Two electrons in a prolate quantum dot

Two electrons in a trap with frequencies 2, 2 and 1 have the relative Hamiltonian H = p² + ¼[4(x² + y²) + z²] + λ/r on ℝ³, in oscillator units, with λ = 2. E₁ ≤ E₂ ≤ … are its triplet levels that are odd in z, with angular momentum 2 about that axis.

Bounds, including ρ, are rounded outwards (lower ones down, upper ones up). Gaps come from the printed numbers.

At λ = 0, the levels (i + ½) + 2(j + 1), with i odd and j = 2, 4, …, begin with 7.5 at (1, 2), 9.5 at (3, 2), 11.5 at (1, 4), 11.5 at (5, 2) and 13.5 at (3, 4). The tangent 2/r ≥ 3/2.56 − r²/2.56³ takes 0.2384 off each squared trap frequency, leaving modes 0.8727 and 1.9395. So E₁ ≥ 8.299 from 1.1719 + 1.5 × 0.8727 + 3 × 1.9395 and E₂ ≥ 10.044 from 1.1719 + 3.5 × 0.8727 + 3 × 1.9395.

Trial functions are rᵏ Y(l, m = 2) exp(−0.35r²), with θ the angle from the z axis and |l| ≤ k ≤ D. H sends rᵏ to [l(l + 1) − k(k + 1)]rᵏ⁻² + λrᵏ⁻¹ + (1.4k + 2.1)rᵏ + (0.51 − 0.75 cos²θ)rᵏ⁺², and between l = 3, 5 and 7, cos²θ has diagonal 1/3, 17/39, 103/221 and couplings √(4/99) and √(96/1859).

Levels rise with λ, and if Eₙ₊₁ ≥ ρ, a state with mean η < ρ and variance σ² proves Eₙ ≥ η − σ²/(ρ − η). So start from E₅ ≥ 13.5, and raise λ while the Ritz value of E₄ (D = 28) stays under that.
λ | Ritz values just below η | η − σ²/(ρ − η) | from here on
2 | 8.38, 10.23, 12.15 | 12.3081 − (2.3×10⁻¹⁰)/(13.5 − 12.3081) | E₄ ≥ 12.308

At λ = 2, take ρ = 12.308. On the lowest three Ritz vectors, each negative eigenvalue μ of H − ρ against (H − ρ)² gives one of Lehmann's lower bounds ρ + 1/μ, from E₃ down. E₁'s gap is relative to its Coulomb shift 0.880.
D | functions | E₃ | E₂ | E₁ | σ² for E₁ | gap | time
6 | 6 | [9.71, 12.53] | [8.33, 10.87] | ≤ 8.434 | 0.24 | – | 7 ms
8 | 12 | [10.02, 12.31] | [8.37, 10.38] | [−74.83, 8.39] | 0.043 | 9457% | 8 ms
12 | 30 | [10.36, 12.18] | [10.06, 10.24] | [8.37965, 8.37989] | 0.00045 | 0.027% | 20 ms
16 | 56 | [12.093, 12.147] | [10.23432, 10.23447] | [8.37985183, 8.37985240] | 2.2×10⁻⁶ | 6.5×10⁻⁵% | 30 ms
24 | 132 | [12.1460250, 12.1460287] | [10.234446923, 10.234446927] | [8.379852280, 8.379852281] | 1.7×10⁻¹¹ | 1.1×10⁻⁷% | 80 ms
For E₁ alone, ρ = 10.044 would have served too. E₁'s trial state has weights 0.8543, 0.1328, 0.0120, 0.0008 in l = 3, 5, 7, 9, and under 0.0001 in each other l.